Is there a gap in a qutrit chain with the move 10 ↔ 20?

Each site of an infinite chain has the states |0⟩, |1⟩, |2⟩, and H = Σhᵢ, where hᵢ acts on 2 consecutive sites as P₁ + P₂, with orthogonal projectors on
P₁: |10⟩ − |20⟩
P₂: the span of |11⟩, |22⟩
Bound Δ, the infimum of the positive spectrum over all finite defects and domain walls between zero-energy states.

All bounds are rounded outwards (lower ones down, upper ones up). The percentage width comes from the printed bounds.

The moves conserve the count N(1) + N(2). Up to period 3, the repeating patterns on which no term acts are 0 and 12.

Upper bounds. H maps a finite defect in such patterns only to other shapes and positions of it, and any positive level among these is at least Δ. A search of thousands of defects for low levels gave these examples:
- …000 111 000… and …000 112 000… form a closed class, which stays in place. On it 2H = [[5,−1], [−1,3]]. Here the lowest level is (4 − √2)/2 ≤ 1.293.
- …000 1 1212… cannot move. On it H = 1.
- …000 11 000… and …000 12 000… form a closed class, which stays in place. On it 2H = [[3,−1], [−1,1]]. Here the lowest level is (2 − √2)/2 ≤ 0.292894.

On 3 sites, h₁+h₂ splits the strings on which it acts into connected classes:
010 020 (and 3 more with this spectrum): [[1,−1], [−1,1]]/2, eigenvalues 0, 1
011 (and 5 more with this spectrum): 1
110 120 (and 1 more with this spectrum): [[3,−1], [−1,1]]/2, characteristic polynomial 2x² − 4x + 1, eigenvalues (2 − √2)/2, (2 + √2)/2
111 (and 1 more with this spectrum): 2

A short certificate, checked exactly, is M = {h₁,h₂} + ΣᵢΣ_P aᵢ(P) Pᵢ ≥ 0, where h = ΣP:
projector | a₁, a₂ | 1 − Σa
P₁ | 0.01, 0.71 | 0.28
P₂ | 0.71, 0.01 | 0.28
The anticommutators have total weight 1 at distance 1, as in H², and farther terms commute and have products ≥ 0. So the translates of M add up to at most H² − 0.28H, and Δ ≥ 0.28. On each class of connected states on which a term acts, M is
010 020: [[71,−71], [−71,71]]/200, eigenvalues 0, 71/100
011 (and 3 more with this spectrum): 1/100
100 200 (and 2 more with this spectrum): [[1,−1], [−1,1]]/200, eigenvalues 0, 1/100
110 120 (and 1 more with this spectrum): [[413,−171], [−171,71]]/200, characteristic polynomial 20000x² − 48400x + 41, eigenvalues 0.000847, 2.42
111 (and 1 more with this spectrum): 68/25
112 (and 1 more with this spectrum): 71/100

Lower bounds. Let εₘ be the least nonzero level of m consecutive terms with open ends. Terms more than 1 apart commute, so their products are ≥ 0, and ‖h‖ ≤ 1. Squaring the block and adding its translates, as Knabe did, then gives Δ ≥ (mεₘ − 1)/(m − 1). Gosset and Mozgunov's weights j(m + 1 − j) on the terms give (28/27)(ε₆ − 3/28) at m = 6. More flexibly, a semidefinite program makes Σᵢⱼhᵢhⱼ/(m − |i − j|) − γΣhᵢ/m + Y⊗1 − 1⊗Y ≥ 0 on the block, where Y acts on the excited states of m − 1 terms, within each class of strings that they connect. Over all translates Y cancels and only distant products are missing, so H² ≥ γH and Δ ≥ γ.
m | largest matrix | εₘ ≥ | in the class of | Knabe | Gosset–Mozgunov | unknowns in Y | γ | seconds
2 | 2 | 0.2928 | 110 | none | none | 3 | 0.292893 | 0.02
3 | 4 | 0.2928 | 0110 | none | none | – | not run | 0.01
4 | 4 | 0.2928 | 00110 | 0.0570 | 0.110 | – | not run | 0.03
5 | 8 | 0.2928 | 000110 | 0.116 | 0.164 | – | not run | 0.08
6 | 8 | 0.2928 | 0000110 | 0.151 | 0.192 | – | not run | 0.2

What mattered at m = 2. Each version of that inequality is limited by a worst block state (uncertified), whose products at distance 0, 1, … add up to about the best γ, in units of its energy.
version | % of its energy in the leading parts of h | products by distance | γ
Y = 0 | P₁: 50, P₂: 50 | 1.000, −1.414 | none
full | P₁: 50, P₂: 50 | 1.000, −0.707 | 0.292893

So 0.292893 ≤ Δ ≤ 0.292894, a width of under 0.001% of the upper bound.